The electric field gradient at Cl1 in 1,4-dichlorobenzene from energy bounds alone

1,4-Dichlorobenzene, C₆H₄Cl₂, has the SMILES Clc1ccc(Cl)cc1, whose order numbers its heavy atoms. It is held planar, with these (y, z) in Å and their images under y → −y and z → −z: Cl1 (0, −3.11), C2 (0, −1.39), C3 (−1.21, −0.70). Hydrogens lie on the outer bisectors, with C–H = 1.09 Å. Ĥ is the Coulomb Hamiltonian of 10 π electrons (64 more are frozen) in 8 orbitals: π₁² π₂² π₃² π₄² π₅² of Hartree–Fock (RHF) in cc-pVDZ, and the 3 virtual π combinations closest to the STO-3G space. Its rounded integrals define a finite-basis problem, not the continuum one. Energies are in mEh, with totals counted from E(RHF) = −1148.560 Eh. The Fock levels are π₁ −568 (17% each on C2 and C5), π₂ −518 (37% each on Cl1 and Cl6), π₃ −454 (36% each on Cl1 and Cl6), π₄ −364, π₅ −335 (23% each on C2 and C5), π₆ 204 (32% each on C2 and C5), π₇ 209 and π₈ 431. Percentages are uncertified weights of orbitals on atoms and, below, of vectors in excitations i → a of the RHF determinant (only the largest are listed).

ψ is the lowest of 320 ¹Ag states (in D₂h), and A is the electric field gradient at Cl1, Σq(3x² − r²)/r⁵ over all other charges q, about that nucleus, averaged over its D₂h images (in a.u.). Operators are projected on these states. Enclose ⟨A⟩ in ψ from the concavity of the lowest energy of Ĥ + λA, using a sharp floor under the second level and these trial states, found anew at each λ in fixed orbitals: configuration interaction truncated by excitation rank. Bounds are rounded outwards. Widths are taken from the printed bounds; other table entries, intermediate steps and diagnostics use unrounded values.

As exceptions, the worked example's bounds on ⟨A⟩, its δ, each λ* and ratios quoted in the text come from the printed numbers. The Ritz bound U is rounded up, and Temple's L down.

Shell by shell, RHF gives 8.587 (nuclei and frozen electrons) − 2×0.591 (π₁) − 2×1.847 (π₂) − 2×1.911 (π₃) + 2×0.004 (π₄) − 2×0.755 (π₅) ≈ −1.61. A's spectrum lies between A₋ = −2.1 and A₊ = 8.7. With ψ as a trial state, the lowest ¹Ag level of Ĥ + λ(A + 1.6) obeys E₀(λ) ≤ E₀(0) + λ(⟨A⟩ + 1.6). So ⟨A⟩ is enclosed by a Ritz bound U ≥ E₀(0) and Temple's L = E − σ²/(β − E) ≤ E₀(±λ), where E and σ are a trial state's mean energy and spread. β is the second level (at λ = 0, 22% π₃ → π₆) rounded down, and is proved by an untimed Cholesky factorization after lifting the lowest state. λ is in mEh per a.u.

CISDT (124 functions) has U = −64.6. At λ = 100, L = −80.75 − 69.101²/(289 + 80.75) ≈ −93.7, so ⟨A⟩ ≥ −1.6 + (−93.7 + 64.6)/100 ≈ −1.90. At λ = −50, L = −69.73 − 66.557²/(273 + 69.73) ≈ −82.7, so ⟨A⟩ ≤ −1.6 + (−64.6 + 82.7)/50 ≈ −1.23.
λ | E | σ | β | L | ⟨A⟩
−200 | −282.1 | 81.5 | −103 | −319.3 | ≤ −0.32
−100 | −95.8 | 64.3 | 190 | −110.3 | ≤ −1.14
−50 | −69.7 | 66.6 | 273 | −82.7 | ≤ −1.23
−20 | −65.0 | 67.4 | 295 | −77.7 | ≤ −0.94
−10 | −64.6 | 67.6 | 299 | −77.2 | ≤ −0.34
0 | −64.7 | 67.8 | 301 | −77.3 | –
20 | −65.9 | 68.1 | 302 | −78.6 | ≥ −2.30
50 | −70.0 | 68.5 | 299 | −82.7 | ≥ −1.97
100 | −80.7 | 69.1 | 289 | −93.7 | ≥ −1.90
200 | −110.5 | 70.8 | 258 | −124.2 | ≥ −1.90
500 | −223.0 | 80.9 | 144 | −240.8 | ≥ −1.96

Summed over excited states, the uncertified curvature −E₀″(0) is χ = 2×0.142²/369 (22% π₃ → π₆) + 2×0.834²/476 (61% π₃ → π₆) + 2×0.331²/561 (56% π₁ → π₆) + 2×0.330²/678 (57% π₂ → π₈) + … ≈ 0.00395. If the uncertainty δ = U − L(0) = 12.7 and χ stayed constant, ±λ would give a width of 2δ/λ + χλ, which is least, 0.63, at λ* = √(25.4/0.00395) ≈ 80. Of the actual 0.67, rounding aside, about 45% comes from the errors of L, 40% from curvature and the rest from the error of U.

For each trial space, trying round λ in a range set by λ*, the excitation gap and A's spread, and with the width in units of 0.0150, the distance from RHF's −1.6126 to the uncertified true −1.6276:
trial | dimension | ms each | δ | λ* | best λ tried | lower | upper | width
RHF | 1 | <0.1 | 170 | 290 | 200, −100 | A₋ | 1.8 | 260
CISD | 42 | 0.2 | 15 | 87 | 100, −50 | −1.96 | −1.14 | 55
CISDT | 124 | 0.5 | 13 | 80 | 100, −50 | −1.90 | −1.23 | 45
CISDTQ | 246 | 2 | 0.22 | 11 | ±10 | −1.670 | −1.584 | 5.7
CISDTQ5 | 302 | 3 | 0.21 | 10 | ±10 | −1.668 | −1.585 | 5.5

From CISDT to CISDTQ5, δ shrinks 62-fold and the width 8.1-fold. Every interval contains the RHF value, −1.6126, so the direction of the correlation shift is not decided. ⟨A⟩ is negative, as CISD is the first to prove. Of the uncertified shift, −0.0150, changes of occupation (chiefly π₄ −0.079, π₅ −0.067, π₆ +0.080, π₇ +0.080 and π₈ +0.033) supply 0.0949. The other −0.1099 is off-diagonal, A_pq times the density matrix, with its largest terms from π₂–π₅ (2×1.19×(−0.0280) ≈ −0.067) and π₁–π₃ (2×1.07×(−0.0160) ≈ −0.034).